Shooting with a truncated series for a quadratic-plus-quartic potential in three dimensions

(a) A particle in three dimensions has H = −∇² + V with V = r⁴/5 + r² (ħ²/2m = 1). E₀ is its lowest energy. Enclose E₀ with a few terms of a Taylor series.
(b) E₀ is its lowest energy with angular momentum ℓ = 2. The rest is as in (a).
(c) E₀ is its lowest energy with angular momentum ℓ = 3. The rest is as in (a).

Bounds are rounded outwards (lower ones down, upper ones up). Gaps and percentages come from the rounded numbers as printed.

(a) The ground state has no node, so work among radial states. Here ∇²ψ = ψ″ + 2ψ′/r, with weight r².

Solve (H − E)Pφ = 0 by a series P = Σcₙrⁿ with c₀ = 1, and cut it off, leaving (H − E)Pφ = Rφ. If P > 0 and R ≥ 0, Barta's inequality gives E₀ ≥ E. If R ≤ 0 up to a first zero of P, then Pφ cut off there is a trial state, and E₀ ≤ E.

With E = 17/5 and φ = e^(−3r²/4), n(n + 1)cₙ = (3n − 49/10)cₙ₋₂ − (5/4)cₙ₋₄ + (1/5)cₙ₋₆. So c₂ = (11/10)/6 = 11/60 and c₄ = (781/600 − 5/4)/20 = 31/12000. Stopping there,
  P = 31r⁴/12000 + 11r²/60 + 1 > 0
  R = 31r⁸/60000 + 107r⁶/3200 + 187r⁴/40000 ≥ 0
so E₀ ≥ 17/5 = 3.4.

With E = 11/3 and φ = e^(−r²/2), n(n + 1)cₙ = (2n − 14/3)cₙ₋₂ + (1/5)cₙ₋₆. So c₂ = (−2/3)/6 = −1/9, c₄ = (−10/27)/20 = −1/54 and c₆ = (−11/81 + 1/5)/42 = 13/8505. Stopping there,
  P(3) = 1 − 1 − 3/2 + 39/35 < 0
  −R = −13r¹⁰/42525 + r⁸/270 + 25r⁶/5103 = r⁸(1/270 − 13r²/42525) + 25r⁶/5103 ≥ 0 up to r = 3
so E₀ ≤ 11/3 < 3.667.

So 3.400 ≤ E₀ ≤ 3.667, a gap of 7.5% of the zero-point energy. Numerically (uncertified) E₀ ≈ 3.5390. On the same scale the lower bound misses it by 3.9%, and the upper by 3.6%.

(b) Writing ψ = r²Yf(r), with Y a spherical harmonic, makes f a radial function in 7 dimensions, with ∇²f = f″ + 6f′/r and weight r⁶.

With E = 44/5 and φ = e^(−r²), n(n + 5)cₙ = (4n − 14/5)cₙ₋₂ − 3cₙ₋₄ + (1/5)cₙ₋₆. So c₂ = (26/5)/14 = 13/35 and c₄ = (858/175 − 3)/36 = 37/700. Stopping there,
  P = 37r⁴/700 + 13r²/35 + 1 > 0
  R = 37r⁸/3500 − 59r⁶/700 + 361r⁴/1750 = (37/3500)r⁴(r² − 295/74)² + 2833r⁴/74000 ≥ 0
so E₀ ≥ 44/5 = 8.8.

With E = 37/4 and φ = e^(−3r²/4), n(n + 5)cₙ = (3n − 19/4)cₙ₋₂ − (5/4)cₙ₋₄ + (1/5)cₙ₋₆. So c₂ = (5/4)/14 = 5/56 and c₄ = (145/224 − 5/4)/36 = −15/896. Stopping there,
  P(4) = 1 + 10/7 − 30/7 < 0
  −R = 3r⁸/896 − 139r⁶/3584 + 2391r⁴/17920 = (3/896)r⁴(r² − 139/24)² + 18163r⁴/860160 ≥ 0 up to r = 4
so E₀ ≤ 37/4 = 9.25.

So 8.80 ≤ E₀ ≤ 9.25, a gap of 5.0% of the height above the bottom of the well. Numerically (uncertified) E₀ ≈ 8.964. On the same scale the lower bound misses it by 1.8%, and the upper by 3.2%.

(c) Writing ψ = r³Yf(r), with Y a spherical harmonic, makes f a radial function in 9 dimensions, with ∇²f = f″ + 8f′/r and weight r⁸.

With E = 59/5 and φ = e^(−r²), n(n + 7)cₙ = (4n − 9/5)cₙ₋₂ − 3cₙ₋₄ + (1/5)cₙ₋₆. So c₂ = (31/5)/18 = 31/90 and c₄ = (2201/450 − 3)/44 = 851/19800. Stopping there,
  P = 851r⁴/19800 + 31r²/90 + 1 > 0
  R = 851r⁸/99000 − 1189r⁶/19800 + 1329r⁴/11000 = (851/99000)r⁴(r² − 7/2)² + r⁶/8250 + 1229r⁴/79200 ≥ 0
so E₀ ≥ 59/5 = 11.8.

With E = 37/3 and φ = e^(−3r²/4), n(n + 7)cₙ = (3n − 29/6)cₙ₋₂ − (5/4)cₙ₋₄ + (1/5)cₙ₋₆. So c₂ = (7/6)/18 = 7/108 and c₄ = (301/648 − 5/4)/44 = −509/28512. Stopping there,
  P(4) = 1 + 28/27 − 4072/891 < 0
  −R = 509r⁸/142560 − 20117r⁶/570240 + 99283r⁴/855360 = (509/142560)r⁴(r² − 5)² + 3r⁶/7040 + 22933r⁴/855360 ≥ 0 up to r = 4
so E₀ ≤ 37/3 < 12.34.

So 11.80 ≤ E₀ ≤ 12.34, a gap of 4.5% of the height above the bottom of the well. Numerically (uncertified) E₀ ≈ 11.915. On the same scale the lower bound misses it by 0.97%, and the upper by 3.6%.